Temple and Lehmann bounds for a well behind a barrier in two dimensions, |m| = 1

In the continuum in two dimensions, H = −∇² + V(r) (ħ = 1, mass ½), with V(r) = 3(r − 3)e^(−r). Bound the lowest level E with |m| = 1, using N-term polynomials in r times r^(3/2) e^(−0.9r) or in r² times r^(3/2) e^(−0.2r²) as reduced radial functions. Errors are relative to the binding energy.

Bounds are rounded outwards (lower ones down, upper ones up). Errors and the gap come from the printed numbers.

Temple's bound, E ≥ ⟨H⟩ − σ²/(ρ − ⟨H⟩) with σ² = ⟨H²⟩ − ⟨H⟩², follows from (H − E)(H − ρ) ≥ 0. It needs a ρ above ⟨H⟩ and no higher than the rest of this sector's spectrum. Bargmann's limit on the number of levels, ∫ r max(−V, 0) dr/2 ≈ 1.873, is below 2, so ρ = 0 will do. For reference, node counting gives −0.014620 < E < −0.014619. The tables give the N-term Ritz upper bound, that state's variance and Temple bound, and Lehmann's lower bound. Brackets give errors from the middle of the node count's interval.

For u = r^(3/2) e^(−0.9r), Hu/u = 2.7/r − 0.81 − 9e^(−r) + 3r e^(−r). ⟨1/r⟩ = 3/5 = 0.6, ⟨e^(−r)⟩ = 6561/38416 ≈ 0.170788213 and ⟨r e^(−r)⟩ = 32805/134456 ≈ 0.243983162, so ⟨H⟩ ≈ 0.00485557. The square is 7.29/r² − 4.374/r + 0.6561 − 48.6e^(−r)/r + 30.78e^(−r) − 4.86r e^(−r) + 81e^(−2r) − 54r e^(−2r) + 9r²e^(−2r), so ⟨H²⟩ ≈ 3.9366 − 2.6244 + 0.6561 − 7.7470 + 5.2569 − 1.1858 + 4.0779 − 2.8617 + 0.6276 ≈ 0.1362 and σ² ≈ 0.1362. As ⟨H⟩ isn't below ρ, there is no lower bound yet.
With u normalized and ru added, the matrices of 1, H and H² are S ≈ [[1, 2.22222], [2.22222, 6.17284]], H ≈ [[0.00485557, 0.0112042], [0.0112042, 0.879669]] and G ≈ [[0.136245, −0.0723672], [−0.0723672, 1.79471]]. From the unrounded entries, Ritz's equation is λ² − 0.696475λ + 0.00335806 ≈ 0.
N | Ritz | its σ² | its Temple bound | Lehmann
1 | 0.0049 (134%) | 0.136 | none | none
2 | 0.0049 (134%) | 0.137 | none | none
3 | −0.002147 (85%) | 0.2355 | −110 (752000%) | −106 (725000%)
4 | −0.01119 (23%) | 0.0660 | −5.91 (40300%) | −2.90 (19700%)
6 | −0.01400 (4.2%) | 0.006817 | −0.501 (3330%) | −0.150 (926%)
8 | −0.01449 (0.89%) | 0.000184 | −0.0272 (86%) | −0.0254 (74%)
At N = 8 (40 ms), the Ritz state's innermost 1% of probability carries 66% of σ², and its outermost 1% carries 4%.

For u = r^(3/2) e^(−0.2r²), Hu/u = 1.6 − 0.16r² − 9e^(−r) + 3r e^(−r). ⟨r²⟩ = 5, ⟨e^(−r)⟩ ≈ 0.1588614 and ⟨r e^(−r)⟩ ≈ 0.2549964, so ⟨H⟩ ≈ 0.135237. The square is 2.56 − 0.512r² + 0.0256r⁴ − 28.8e^(−r) + 9.6r e^(−r) + 2.88r²e^(−r) − 0.96r³e^(−r) + 81e^(−2r) − 54r e^(−2r) + 9r²e^(−2r), so ⟨H²⟩ ≈ 2.5600 − 2.5600 + 0.9600 − 4.5752 + 2.4480 + 1.3696 − 0.9593 + 3.1128 − 2.6024 + 0.6450 ≈ 0.3985 and σ² ≈ 0.3802. As ⟨H⟩ isn't below ρ, there is no lower bound yet.
Adding r²u gives S ≈ [[1, 5], [5, 37.5]], H ≈ [[0.135237, 0.717774], [0.717774, 16.6814]] and G ≈ [[0.39848, 1.53221], [1.53221, 27.3778]]. From the unrounded entries, Ritz's equation is λ² − 1.16600λ + 0.139259 ≈ 0.
N | Ritz | its σ² | its Temple bound | Lehmann
1 | 0.136 (1030%) | 0.380 | none | none
2 | 0.136 (1030%) | 0.384 | none | none
3 | 0.0336 (330%) | 0.214 | none | none
4 | 0.0330 (326%) | 0.210 | none | none
6 | 0.0064 (144%) | 0.123 | none | none
8 | −0.003529 (76%) | 0.07548 | −21.4 (146000%) | −20.9 (143000%)
At N = 8 (1.0 s), the Ritz state's innermost 1% of probability carries 42% of σ², and its outermost 1% carries 4%.

With ρ = 0, the tables give at best −0.0254 ≤ E ≤ −0.01449, a gap of 75%.